Stacking of close-packed layers, with V₂, V₃, V₄ and V₅

An infinite stack of close-packed layers has each layer in position A, B or C, unlike the one below. Let δₖ be 1 if layers i − k and i have the same position, and 0 otherwise. The energy is the sum over i of w = V₂δ₂ + V₃δ₃ + V₄δ₄ + V₅δ₅. Bound the least energy per layer, E₀, over all sequences, for (V₂, V₃, V₄, V₅) = (2, 2, 1, 2), (2, 3, 1, 2) and (−4, 2, 1, −2).

Call a layer h if its two neighbours have the same position, and c otherwise. Then δ₂ = 1 after h, δ₃ = 1 after cc, δ₄ = 1 after chc, hch or hhh and δ₅ = 1 after ccch, cchh, chhc, hccc or hhcc. A sequence is a walk v → v′ on 8 states, the last three symbols, and w(x) is the cost of appending x. For any function u, u(v′) − u(v) telescopes, so E₀ ≥ min [w + u(v′) − u(v)] over all steps. Any cycle's mean cost is an upper bound, and the best u reaches the minimum mean cycle.

For (2, 2, 1, 2), no step is cheaper than appending c to hhh, so E₀ ≥ 0.

v | w(c) | w(h)
ccc | 2 | 4
cch | 1 | 4
chc | 2 | 3
chh | 2 | 3
hcc | 4 | 2
hch | 1 | 2
hhc | 4 | 3
hhh | 0 | 3

Write the state as abd, with c = +1 and h = −1. A linear program finds the best polynomial u of each degree.
Karp's algorithm finds the cycle (cch) = 6H, which gives E₀ ≤ 5/3. Gaps are relative to the full range of the energy per layer, from the minimum to the maximum mean cycle, 29/15.
Degree 1, 3 coefficients: u = (2a + 2b + 3d)/4 gives E₀ ≥ 3/2, a gap of 8.6%.
Degree 2, 6 coefficients: u = (2a + 2b + 4d − bd)/6 gives E₀ ≥ 5/3. Then no excess Δ = w + u(v′) − u(v) − 5/3 is negative:

v | u | Δ(c) | Δ(h)
ccc | 7/6 | 1/3 | 4/3
cch | 1/6 | 0 | 4/3
chc | 5/6 | 0 | 0
chh | −5/6 | 4/3 | 2/3
hcc | 1/2 | 3 | 0
hch | −1/2 | 2/3 | 0
hhc | 1/6 | 8/3 | 2/3
hhh | −3/2 | 0 | 4/3

Δ vanishes along cch → chc → hcc → cch, which repeats (cch), the polytype 6H with layers ABCACB, so E₀ = (V₂ + V₃ + V₄)/3 = 5/3. No other cycle ties. A cheapest fault, …(cch) chcch (cch)…, pays 2/3 on hch → chc. Now vary V₃ alone. As E₀ is concave, certificates at the crossings and limits (not shown) prove the whole table.

a ground state | E₀ | range
(c) = 3C | V₃ | V₃ ≤ 3/2
(cch) = 6H | (3 + V₃)/3 | 3/2 ≤ V₃ ≤ 3
(ch) = 4H | 2 | V₃ ≥ 3

For (2, 3, 1, 2), no step is cheaper than appending c to hhh, so E₀ ≥ 0.

v | w(c) | w(h)
ccc | 3 | 4
cch | 1 | 4
chc | 3 | 3
chh | 2 | 3
hcc | 5 | 2
hch | 1 | 2
hhc | 5 | 3
hhh | 0 | 3

Karp's algorithm finds the cycle (ch) = 4H, which gives E₀ ≤ 2. Gaps are relative to the full range, 2.
Degree 1, 3 coefficients: u = (2a + 2b + 3d)/4 gives E₀ ≥ 3/2, a gap of 25%.
Degree 2, 6 coefficients: u = (d − b − ab − ad − 2bd)/4 gives E₀ ≥ 2. Then no excess Δ = w + u(v′) − u(v) − 2 is negative:

v | u | Δ(c) | Δ(h)
ccc | −1 | 1 | 3
cch | 0 | 0 | 2
chc | 1 | 0 | 0
chh | 0 | 1 | 0
hcc | 0 | 2 | 0
hch | 0 | 0 | 0
hhc | 1 | 2 | 0
hhh | −1 | 0 | 1

Δ vanishes along hch → chc → hch, which repeats (ch), the polytype 4H with layers ABCB, so E₀ = (V₂ + 2V₄)/2 = 2. Other cycles, such as (cch) = 6H and (chhh) = 8H, have no excess either. In all, 9 steps on 7 states lie on such cycles. The largest eigenvalue of their adjacency matrix is the root 1.4231 of x⁷ − x⁵ − x⁴ − x³ + 1, whose logarithm, 0.353, is the residual entropy per layer. Now vary V₃ alone.

a ground state | E₀ | range
(c) = 3C | V₃ | V₃ ≤ 3/2
(cch) = 6H | (3 + V₃)/3 | 3/2 ≤ V₃ ≤ 3
(ch) = 4H | 2 | V₃ ≥ 3

For (−4, 2, 1, −2), no step is cheaper than appending h to ccc, so E₀ ≥ −4 − 2 = −6.

v | w(c) | w(h)
ccc | 2 | −6
cch | 1 | −6
chc | 2 | −3
chh | −2 | −3
hcc | 0 | −4
hch | 1 | −4
hhc | 0 | −3
hhh | 0 | −3

Degree 1, 3 coefficients: u = (−2a − 3b − 3d)/2 gives E₀ ≥ −3. Then no excess Δ = w + u(v′) − u(v) + 3 is negative:

v | u | Δ(c) | Δ(h)
ccc | −4 | 5 | 0
cch | −1 | 4 | 0
chc | −1 | 4 | 2
chh | 2 | 0 | 2
hcc | −2 | 1 | 0
hch | 1 | 2 | 0
hhc | 1 | 0 | 0
hhh | 4 | 0 | 0

Δ vanishes along hhh → hhh, which repeats (h), the polytype 2H with layers AB, so E₀ = V₂ + V₄ = −3. Other cycles, such as (chh) = 9R and (cchh) = 12R, have no excess either. In all, 7 steps on 6 states lie on such cycles. The largest eigenvalue of their adjacency matrix is the root 1.2207 of x⁴ − x − 1, whose logarithm, 0.199, is the residual entropy per layer. Now vary V₃ alone.

a ground state | E₀ | range
(c) = 3C | V₃ | V₃ ≤ −6
(ccchh) = 5H | (2V₃ − 18)/5 | −6 ≤ V₃ ≤ 2/3
(cchh) = 12R | (V₃ − 14)/4 | 2/3 ≤ V₃ ≤ 2
(h) = 2H | −3 | V₃ ≥ 2